Three different atoms in a one-dimensional trap

Atoms A, B and C of masses 1, 2 and 3 move on a continuous line, each in a harmonic trap with ħ = ω = 1. Pairs repel by gδ(x − x′), with g(AB) = 0.5, g(AC) = 1 and g(BC) = 2. E is the lowest level of odd parity of the internal motion, without the centre of mass's ½.

Bounds are rounded outwards (lower ones down, upper ones up). Gaps come from the printed numbers.

In mass-scaled coordinates this is a plane oscillator, where a pair of reduced mass μ makes a δ line of strength γ = g√μ: 0.5√(2/3) = 0.40825 for AB, 1√(3/4) = 0.86603 for AC and 2√(6/5) = 2.1909 for BC. Each ordering fills a wedge of angle φ, with cos²φ = (2/3) × (3/4)/1² = 1/2 (45.00°) for BAC, cos²φ = (2/3) × (6/5)/2² = 1/5 (63.43°) for ABC and cos²φ = (3/4) × (6/5)/3² = 1/10 (71.57°) for ACB. Free levels are 2, 2, 4, 4, 4, 4, 6, 6, …, and hard cores on all three pairs give 1 + 180°/71.57° in ACB, so 2 ≤ E ≤ 3.516.

In the free states with (1, 0) and (0, 1) quanta along and across AB, √π V = 0.40825 × [[1, 0], [0, 0]] + 0.86603 × [[1/2, 1/2], [1/2, 1/2]] + 2.1909 × [[1/5, −2/5], [−2/5, 4/5]] ≈ [[1.279, −0.443], [−0.443, 2.186]], with eigenvalues 1.099 and 2.366, so first order estimates 2 + 1.099/√π = 2.620.

Weinstein weakens each line by letting it act on only n Hermite modes. With G their free resolvent, each negative eigenvalue of 1/γ + G(ε) is a level lifted above ε. Take ε = 2.49 and the mode x exp(−x²/2), which leaves 0.99 for the motion across. On one line G = Γ(−0.245)/2Γ(0.255) = −0.7006. Between lines whose directions differ by θ, √π G = Σⱼ C(2j, j) 4⁻ʲ cos²ʲ⁻¹θ (cos²θ − 2j sin²θ)/(2j + 2 − ε):
AB and AC, θ = 45.00°: √(1/2) × [−1/0.49 − (1/4)/1.51 − (9/32)/3.51 − (25/128)/5.51 − (245/2048)/7.51 + …], so the whole series gives G = −0.9381
AB and BC, θ = 63.43°: √(1/5) × [−1/0.49 − (7/10)/1.51 − (9/40)/3.51 − (23/400)/5.51 − (217/16000)/7.51 + …], so G = −0.6513
AC and BC, θ = 180° − 71.57°: −√(1/10) × [−1/0.49 − (17/20)/1.51 − (21/160)/3.51 − (53/3200)/5.51 − 0.00194/7.51 + …], so G = 0.4718.
On AB, AC and BC, 1/γ + G = [[2.4495 − 0.7006, −0.9381, −0.6513], [−0.9381, 1.1547 − 0.7006, 0.4718], [−0.6513, 0.4718, 0.4564 − 0.7006]], with eigenvalues −0.503, −0.012 and 2.47. Of two free levels under 2.49, none can stay, so E ≥ 2.49. At 2.54, [[1.864, −0.866, −0.608], [−0.866, 0.569, 0.442], [−0.608, 0.442, −0.130]] lifts one of two, too few.

Rayleigh–Ritz with polynomials in each wedge's polar coordinates gives upper bounds. Gaps are relative to the shift from 2, about 0.496.
n | trial functions | lower | upper | gap | time
1 | 6 | 2.493 | 2.543 | 10% | 0.098 s
2 | 18 | 2.49549 | 2.49630 | 0.16% | 0.11 s
4 | 60 | 2.495751 | 2.495795 | 0.0089% | 0.13 s
8 | 126 | 2.4957869 | 2.4957935 | 0.0013% | 0.20 s
16 | 270 | 2.4957923 | 2.4957935 | 0.00024% | 0.33 s
32 | 432 | 2.49579324 | 2.49579344 | 4.0×10⁻⁵% | 0.78 s
So 2.49579324 ≤ E ≤ 2.49579344. Eight modes give 2.276 without AB (whose trial ⟨V⟩ is 0.176), 2.141 without AC (whose trial ⟨V⟩ is 0.211) and 2.070 without BC (whose trial ⟨V⟩ is 0.006).

The same methods enclose the other low levels of this symmetry.
level | free | bounds (lower at n = 8) | all cores hard
second | 2 | [2.740293, 2.740307] | 1 + 180°/63.43° ≈ 3.838 in ABC
third | 4 | [4.081452, 4.081454] | 1 + 180°/45.00° ≈ 5.000 in BAC
fourth | 4 | [4.442253, 4.442273] | 3 + 180°/71.57° ≈ 5.515 in ACB
fifth | 4 | [4.661691, 4.661732] | 3 + 180°/63.43° ≈ 5.838 in ABC
sixth | 4 | [4.834503, 4.834505] | 1 + 360°/71.57° ≈ 6.030 in ACB

Scaling all couplings:
g(AB), g(AC), g(BC) | lower at n = 16 | upper
0.05, 0.1, 0.2 | 2.0605271 | 2.0605272
0.25, 0.5, 1 | 2.2760762 | 2.2760765
1, 2, 4 | 2.8166167 | 2.8166207
5, 10, 20 | 3.391087 | 3.391098